Li₄H¹²⁺ as a bow tie, lowest π state: a lower bound from the local energy of a combination of Slater functions

An electron moves around these fixed nuclei, with positions (x, y, z) in bohr:
  1: charge 1 at (0, 0, 0)
  2: charge 3 at (1.39, 0.64, 0)
  3: charge 3 at (1.39, −0.64, 0)
  4: charge 3 at (−1.39, 0.64, 0)
  5: charge 3 at (−1.39, −0.64, 0)
E is the lowest level that is odd in z. In atomic units, without the constant repulsion between the nuclei, H = −∇²/2 + V, where V is the sum over the nuclei of −(charge)/(distance from the nucleus). The lowest such state is χ = z times a positive function, as it has no nodes beyond those that its symmetry forces. Since ∇²χ = 0, ∇²(χf) = χΔf, where Δf = ∇²f + 2∇χ·∇f/χ.
A variational calculation with many Gaussians gives E ≈ −6.184 (computed). The task is to prove a lower bound without a basis set.

Terms that are alike share a coefficient, and are written as sums:
  Σ is over all the nuclei
  Σ_A is over nucleus 1
  Σ_B is over nuclei 2, 3, 4 and 5
  Σ_K is over the pairs (2, 3) and (4, 5), 1.3 apart
  Σ_L is over the pairs (1, 2), (1, 3), (1, 4) and (1, 5), 1.5 apart
  Σ_T is over the triples (1, 2, 3) and (1, 4, 5)
Inside a sum, a, b and d are the electron's distances from the first, second and third nucleus. So |∇a| = 1 and Δa = 4/a, and c = ∇a·∇b is the cosine of the angle between the directions to the two nuclei. Also r² = x² + y² + z².

For a positive function P, which may have cusps but no kink across a surface, the local energy of φ = χP is
  W = Hφ/φ = V − ΔP/(2P).
For any state ψ of this symmetry, integration by parts gives ⟨ψ|H − W|ψ⟩ = ∫|∇ψ − ψ∇φ/φ|²/2 ≥ 0, so E ≥ inf W (Barta's inequality). If P is a linear combination of fixed functions, W ≥ a given bound is one linear constraint on the coefficients for each point, so the best bound comes from linear programs, and needs no integrals. Only a few constraints are active. Adding a multiple of f to P changes W at the rate ((V − W)f − Δf/2)/P. The sum of these rates, weighted by the active constraints' Lagrange multipliers, is the rate at which the best bound starts to change, so it gives the coefficient's sign. The exception is an f that outgrows P far away, as a negative coefficient would then make P negative. Limits are for ε → 0⁺. Where W diverges, the constraint is that its leading coefficient is not negative, and the rates are those of that coefficient. The rates use the printed coefficients. Multipliers and optimized values are only computed. The multipliers add up to 1, apart from those where W diverges, and negligible ones are left out. “Proved” means that P > 0 and W ≥ the bound were verified for all configurations by interval arithmetic on boxes, with 1/r as a coordinate far away, and with each pole bounded through its coefficient. Proved bounds are rounded down, and the gaps and their percentages come from the bounds and E as printed.

Far away, W tends to −k²/2 if P falls off as exp(−kr), so the bound can only approach E if k ≤ √(−2E) ≈ 3.52. Start with equal orbitals on all the nuclei, P = Σ(exp(−3.3a)). At a nucleus, W has a pole with coefficient 6.6/P minus the charge. For one nucleus of each kind:
  nucleus 1: P ≈ 1.026, coefficient 5.433
  nucleus 2: P ≈ 1.021, coefficient 3.464
No pole is negative, and E ≥ −8.6 is proved, which leaves a gap of 2.4 to the computed E. W is lowest at (0.9, 0, 0), 0.81 from nuclei 2 and 3, which is constraint (1).

Each new term comes from a scan of simple ones, with exponents and constants sized from the variational calculation. Every candidate in turn is added, with all the coefficients roughly optimized, and is set aside if that fails or makes them very large. One of the rest is picked by how close its bound comes to the computed E, with a penalty for a long formula. The other candidates shown are sampled afterwards, favouring those that gain, but leaving out any that beat it or nearly tie. Pairs of the candidates shown are tried too, though some may be skipped. A pair is kept only if it looks clearly better than those tried that include the term picked and have no tiny coefficient. These tries are reported only when they are adopted.

Round 1. About 60 candidates are tried for a term βf, including these:
  f = Σ_K((a + b)² exp(−1.65a − 1.65b)), Δf = Σ_K((8(a + b)/a − 6.6(a + b)²/a + 8(a + b)/b − 6.6(a + b)²/b + 4(1 + c) − 13.2(1 + c)(a + b) + 5.445(1 + c)(a + b)²) exp(−1.65a − 1.65b)). It outgrows P far away, so β ≥ 0.
  f = Σ_L((a − b)² exp(−1.65a − 1.65b)), Δf = Σ_L((8(a − b)/a − 6.6(a − b)²/a − 8(a − b)/b − 6.6(a − b)²/b + 4(1 − c) + 5.445(1 + c)(a − b)²) exp(−1.65a − 1.65b)).
  f = Σ_T((a + b + d) exp(−1.1a − 1.1b − 1.1d)). It outgrows P far away, so β ≥ 0.
  f = Σ_B(exp(−3.3a)), Δf = Σ_B((10.89 − 13.2/a) exp(−3.3a)).
  f = Σ_L((b − a) exp(−3.3b)), Δf = Σ_L((−4/a + 4/b − 13.2(b − a)/b + 6.6(c − 1) + 10.89(b − a)) exp(−3.3b)).
With all the coefficients optimized again:
  f | rate at (1) | best β | bound
  Σ_K((a + b)² exp(−1.65a − 1.65b)) | −0.16 | no gain (meaning under about 1% of what is left to gain)
  Σ_L((a − b)² exp(−1.65a − 1.65b)) | −2.0 | −0.46 | −7.82
  Σ_T((a + b + d) exp(−1.1a − 1.1b − 1.1d)) | 2.0 | 7.5 | −7.10
  Σ_B(exp(−3.3a)) | 0.16 | 0.84 | −8.53
  Σ_L((b − a) exp(−3.3b)) | 3.6 | 0.46 | −7.64
Keep Σ_T((a + b + d) exp(−1.1a − 1.1b − 1.1d)), so that P = Σ(exp(−3.3a)) + β Σ_T((a + b + d) exp(−1.1a − 1.1b − 1.1d)).
With β = 7, E ≥ −7.11 is proved, which leaves a gap of 0.93.
At the optimum, the active constraint is:
  (1) (1.3, 0.1, 0), 0.55 from nucleus 2: multiplier 1

Round 2. About 60 candidates are tried for a term γf, including these:
  f = Σ_L(ab exp(−1.65a − 1.65b)), Δf = Σ_L((4a/b + 4b/a − 3.3a(3 + c) − 3.3b(3 + c) + 2c + 5.445ab(1 + c)) exp(−1.65a − 1.65b)). It outgrows P far away, so γ ≥ 0.
  f = exp(−3.3√(1 + r²)), Δf = (10.89r²/(1 + r²) + 3.3r²/((1 + r²)√(1 + r²)) − 16.5/√(1 + r²)) exp(−3.3√(1 + r²)).
  f = y² exp(−3.3√(1 + r²))/(1 + r²), Δf = (2/(1 + r²) − 29.7y²/((1 + r²)√(1 + r²)) − 18y²/(1 + r²)² + 10.89r²y²/(1 + r²)² + 16.5r²y²/((1 + r²)²√(1 + r²)) + 8r²y²/(1 + r²)³) exp(−3.3√(1 + r²)).
  f = Σ_K(exp(−3a − 3b)), Δf = Σ_K((−12/a − 12/b + 18 + 18c) exp(−3a − 3b)).
With all the coefficients optimized again:
  f | rate at (1) | best γ | bound
  Σ_L(ab exp(−1.65a − 1.65b)) | −0.17 | no gain
  exp(−3.3√(1 + r²)) | −0.015 | −10 | −6.96
  y² exp(−3.3√(1 + r²))/(1 + r²) | −0.0012 | no gain
  Σ_K(exp(−3a − 3b)) | 0.21 | 15 | −6.79
Keep Σ_K(exp(−3a − 3b)), so that P = Σ(exp(−3.3a)) + β Σ_T((a + b + d) exp(−1.1a − 1.1b − 1.1d)) + γ Σ_K(exp(−3a − 3b)).
With γ = 20 and β = 10, E ≥ −6.81 is proved, which leaves a gap of 0.63.

Round 3. So far k = 3.3. Try other values in P = Σ(exp(−ka)) + β Σ_T((a + b + d) exp(−ka/3 − kb/3 − kd/3)) + γ Σ_K(exp(−3a − 3b)), with k/3 rounded up to two digits, optimizing the coefficients for each:
  k = 2.5: −7.65
  k = 2.8: −7.34
  k = 3: −7.08
  k = 3.3: −6.79
  k = 3.5: set aside (meaning that the optimization failed, or made a coefficient far larger)
So k stays at 3.3.

Round 4. About 60 candidates are tried for a term δf, including these:
  f = y² exp(−3.3√(1 + r²))/(1 + r²).
  f = z² exp(−3.3√(3 + r²))/(3 + r²), Δf = (6/(3 + r²) − 29.7z²/((3 + r²)√(3 + r²)) − 18z²/(3 + r²)² + 10.89r²z²/(3 + r²)² + 16.5r²z²/((3 + r²)²√(3 + r²)) + 8r²z²/(3 + r²)³) exp(−3.3√(3 + r²)).
  f = Σ_A(a³ exp(−3.3a)), Δf = Σ_A((18a − 33a² + 10.89a³) exp(−3.3a)). It outgrows P far away, so δ ≥ 0.
  f = Σ_K(b² exp(−3.3a) + a² exp(−3.3b)), Δf = Σ_K((10 − 13.2b²/a + 10.89b² − 13.2bc) exp(−3.3a) + (10 − 13.2a²/b + 10.89a² − 13.2ac) exp(−3.3b)). It outgrows P far away, so δ ≥ 0.
  f = Σ_B(a² exp(−3.3a)), Δf = Σ_B((10 − 26.4a + 10.89a²) exp(−3.3a)). It outgrows P far away, so δ ≥ 0.
  f = Σ_A(exp(−3.3a)/(3 + a)), Δf = Σ_A((−13.2/(a(3 + a)) + 10.89/(3 + a) − 4/(a(3 + a)²) + 6.6/(3 + a)² + 2/(3 + a)³) exp(−3.3a)).
  f = Σ_L(exp(−0.66a − 2.64b)), Δf = Σ_L((−2.64/a − 10.56/b + 0.4356(17 + 8c)) exp(−0.66a − 2.64b)).
With all the coefficients optimized again:
  f | best δ | bound
  y² exp(−3.3√(1 + r²))/(1 + r²) | 9.8 | −6.60
  z² exp(−3.3√(3 + r²))/(3 + r²) | −79 | −6.70
  Σ_A(a³ exp(−3.3a)) | 0.97 | −6.69
  Σ_K(b² exp(−3.3a) + a² exp(−3.3b)) | 5.3 | −6.74
  Σ_B(a² exp(−3.3a)) | no gain
  Σ_A(exp(−3.3a)/(3 + a)) | −3.3 | −6.76
  Σ_L(exp(−0.66a − 2.64b)) | 3.0 | −6.77
Keep y² exp(−3.3√(1 + r²))/(1 + r²), so that P = Σ(exp(−3.3a)) + β Σ_T((a + b + d) exp(−1.1a − 1.1b − 1.1d)) + γ Σ_K(exp(−3a − 3b)) + δy² exp(−3.3√(1 + r²))/(1 + r²).
With δ = 10, γ = 10 and β = 6, E ≥ −6.61 is proved, which leaves a gap of 0.43.

So far, P = Σ(exp(−3.3a)) + 6 Σ_T((a + b + d) exp(−1.1a − 1.1b − 1.1d)) + 10 Σ_K(exp(−3a − 3b)) + 10y² exp(−3.3√(1 + r²))/(1 + r²)
gives E ≥ −6.61. The gap is 6.9% of the binding energy, −E.

The search went further. Those steps are left out, as each gained little or was not proved, but they did lead to a better bound. The best one proved is E ≥ −6.51, which leaves a gap of 0.33, and comes from
  P = Σ(exp(−3.3a)) + 6 Σ_T((a + b + d) exp(−1.1a − 1.1b − 1.1d)) + 15 Σ_K(exp(−3a − 3b)) + 12y² exp(−3.3√(1 + r²))/(1 + r²) − 1.1 Σ_A(exp(−3.3a)) − 100x² exp(−3.3√(3 + r²))/(3 + r²).